Magnetization curves of an Ising model on the honeycomb lattice, with J₁, J₂, J₃ and J₄

The infinite honeycomb lattice consists of the integer points (x, y) with x − y not divisible by 3, with metric R² = x² + xy + y². Each site has a spin σ = ±1, and H = Σ J σᵢσⱼ, counting each pair once, with couplings labelled by symmetry class.

class | R² | example | pairs per site
1 | 1 | (1,0) to (0,1) | 3/2
2 | 3 | (2,0) to (0,1) | 3
3 | 4 | (−1,0) to (1,0) | 3/2
4 | 7 | (−2,0) to (0,1) | 3

Bound the least energy per site E₀ at each magnetization M from 0 to 1, for (J₁, J₂, J₃, J₄) = (10, 1, −1, 1), (6, 2, 1, 1) and (5, 5, 1, −5).

With spatial averages M = ⟨σ⟩ and C = ⟨σᵢσⱼ⟩, the energy per site is E = (3/2)J₁C₁ + 3J₂C₂ + (3/2)J₃C₃ + 3J₄C₄. An inequality that holds in every state of a small cluster can be averaged over all the cluster's symmetry images. That makes it a linear constraint on these moments in any configuration, periodic or not. Below, a, b, c, … are the values on a cluster's sites, in order, and brackets give the classes of their pairs. Coexisting domains of two structures attain the chord between their points (M, E). Kanamori's method proves a chord to be E₀ by writing E minus the chord as a sum of nonnegative terms.

For (10, 1, −1, 1), E = 15C₁ + 3C₂ − (3/2)C₃ + 3C₄. A search of periodic cells suggests these structures, with moments (M, C₁, C₂, C₃, C₄):
I: σ = −1 only where x − y ≡ 2 mod 3 (2-site cell); (0, −1, 1, −1, −1); E = −27/2
II: σ = −1 only at (0,1), (2,1), with periods (2,2), (−2,4) (8-site 2×2 cell); (1/2, 0, 0, 1, 0); E = −3/2
III: σ = +1 everywhere; (1, 1, 1, 1, 1); E = 39/2

On the pair a (−2,0), b (0,1) [in class 4], L₁ = ⟨(1−a)(1−b)⟩ = 1 − 2M + C₄ ≥ 0.
On (1,0), (0,1) [in class 1], L₂ = ⟨(1−a)(1−b)⟩ = 1 − 2M + C₁ ≥ 0.
On the right triangle a (−1,0), b (1,0), c (0,1) [bc in class 1; ac in 2; ab in 3], ⟨(b+c−a)²⟩ = 3 + 2C₁ − 2C₂ − 2C₃ ≥ 1, as the sum is odd, so L₃ = 1 + C₁ − C₂ − C₃ ≥ 0.
On the parallelogram a (1,0), b (2,0), c (−1,1), d (0,1) [ab, ad, cd in 1; ac, bd in 2; bc in 4], ⟨(a+b+c+d−1)²⟩ = 5 − 8M + 6C₁ + 4C₂ + 2C₄ ≥ 1, so L₄ = 2 − 4M + 3C₁ + 2C₂ + C₄ ≥ 0.
Chord I–II is exact, as E − (24M − 27/2) = (3/4)L₁ + (27/4)L₂ + (3/2)L₃ + (9/4)L₄ ≥ 0.
On (2,0), (0,1) [in class 2], L₅ = ⟨(1−a)(1−b)⟩ = 1 − 2M + C₂ ≥ 0.
Chord II–III is exact, as E − (42M − 45/2) = 3L₁ + 15L₂ + 3L₅ + (3/2)(1 − C₃) ≥ 0.

So in a field, with energy E − hM, M = 0 for 0 < h < 24, M = 1/2 for 24 < h < 42 and M = 1 for h > 42. A linear program at fixed M also bounds E₀, starting from the range that the one-site moment leaves each term alone (Fréchet's inequalities). The table gives its bound at the M of I and II as larger clusters are admitted, and the worst gap there, relative to the 27/2 by which I beats a random arrangement with the same M, which has E = 0.

M | 0 | 1/2 | gap
each term alone (Fréchet) | −45/2 | −3/2 | 67%
plus L on ≤ 3 sites | −45/2 | −3/2 | 67%
plus L on ≤ 4 sites | −27/2 | −3/2 | 0

For (6, 2, 1, 1), E = 9C₁ + 6C₂ + (3/2)C₃ + 3C₄. The candidates are:
I: M = 0, E = −15/2
IV: σ = −1 only at (2,0), (0,1), with periods (3,0), (0,3) (6-site √3×√3 cell); (1/3, −1/3, 1/3, −1/3, −1/3); E = −5/2
II: M = 1/2, E = 3/2
V: σ = −1 only at (1,0), with periods (3,0), (0,3) (6-site √3×√3 cell); (2/3, 1/3, 1/3, 1/3, 1/3); E = 13/2
III: M = 1, E = 39/2

On (−1,0), (1,0) [in class 3], L₆ = ⟨(1−a)(1−b)⟩ = 1 − 2M + C₃ ≥ 0.
Chord I–IV is exact, as E − (15M − 15/2) = 3L₄ + (3/2)L₆ ≥ 0.
On a (1,−1), b (1,0), c (2,0), d (−1,1), e (0,1), f (0,2) [ab, bc, be, de, ef in 1; ac, ae, bd, bf, ce, df in 2; ad, cf in 3; af, cd in 4], ⟨(a+b+c+d+e+f−3)²⟩ = 15 − 36M + 10C₁ + 12C₂ + 4C₃ + 4C₄ ≥ 1, so L₇ = 7 − 18M + 5C₁ + 6C₂ + 2C₃ + 2C₄ ≥ 0.
Chord IV–II is exact, as E − (24M − 21/2) = (3/4)L₁ + 3L₂ + (3/4)L₄ + (3/4)L₇ ≥ 0.
Chord II–V is exact, as E − (30M − 27/2) = (3/2)L₁ + (21/4)L₂ + (3/2)L₅ + (3/4)L₇ ≥ 0.
Chord V–III is exact, as E − (39M − 39/2) = 3L₁ + 9L₂ + 6L₅ + (3/2)L₆ ≥ 0.
So M = 0 for 0 < h < 15, M = 1/3 for 15 < h < 24, M = 1/2 for 24 < h < 30, M = 2/3 for 30 < h < 39 and M = 1 for h > 39. At M = 0 the linear program's bound, with Fréchet's inequalities always kept, drops from −15/2 to −12 without L₄. No other single L matters there.

For (5, 5, 1, −5), E = (15/2)C₁ + 15C₂ + (3/2)C₃ − 15C₄. The candidates are:
VI: σ = −1 only where 4x − y ≡ 1, 2, 4, 11 mod 12 (8-site cell); (0, −1/3, −1/3, 1/3, 1/3); E = −12
VII: σ = −1 only where x − y ≡ 1, 5 mod 9 (6-site cell); (1/3, −1/3, 1/9, 1/9, 5/9); E = −9
VIII: σ = −1 only where 4x − y ≡ 1, 8 mod 18 (12-site cell); (2/3, 1/3, 1/3, 1/3, 2/3); E = −2
III: M = 1, E = 9

On (1,0), (3,1), (0,2) [ac in 2; ab, bc in 4], (a−b+c)² ≥ 1 gives L₈ = 1 + C₂ − 2C₄ ≥ 0.
On the regular hexagon a (1,0), b (2,0), c (0,1), d (2,1), e (0,2), f (1,2) [ab, ac, bd, ce, df, ef in 1; ad, ae, bc, bf, cf, de in 2; af, be, cd in 3], ⟨(a+b+c+d+e+f−1)²⟩ = 7 − 12M + 12C₁ + 12C₂ + 6C₃ ≥ 1, so L₉ = 1 − 2M + 2C₁ + 2C₂ + C₃ ≥ 0.
On a (0,−1), b (1,−1), c (−1,0), d (2,0), e (−1,1), f (2,1), g (0,2), k (1,2), add these lines, whose means follow the arrows:
  −(a + c + f + k) → −4M
  ac + fk → 2C₁
  ae + bc + bd + dk + eg + fg → 6C₂
  −(be + dg) → −2C₃
  −(ad + bf + cg + ek) − 2(bg + de) → −8C₄
Over 2⁸ states the least sum is −6, so L₁₀ = 3 − 2M + C₁ + 3C₂ − C₃ − 4C₄ ≥ 0.
Chord VI–VII is exact, as E − (9M − 12) = (9/2)L₈ + 3L₉ + (3/2)L₁₀ ≥ 0.
On the sites of L₉, ⟨(a+b+c+d+e+f−3)²⟩ = 15 − 36M + 12C₁ + 12C₂ + 6C₃ ≥ 1, so L₁₁ = 7 − 18M + 6C₁ + 6C₂ + 3C₃ ≥ 0.
Chord VII–VIII is exact, as E − (21M − 16) = (9/2)L₈ + (3/2)L₁₀ + L₁₁ ≥ 0.
Chord VIII–III is exact, as E − (33M − 24) = (15/2)L₂ + (15/2)L₅ + (3/2)L₆ + (15/2)L₈ ≥ 0.
So M = 0 for 0 < h < 9, M = 1/3 for 9 < h < 21, M = 2/3 for 21 < h < 33 and M = 1 for h > 33. At M = 0 the linear program's bound drops from −12 to −33/2 without L₈, −31/2 without L₉ and −27/2 without L₁₀. No other single L matters there.

The searches whose results were kept took 0.3 s, with candidate clusters and inequalities already listed.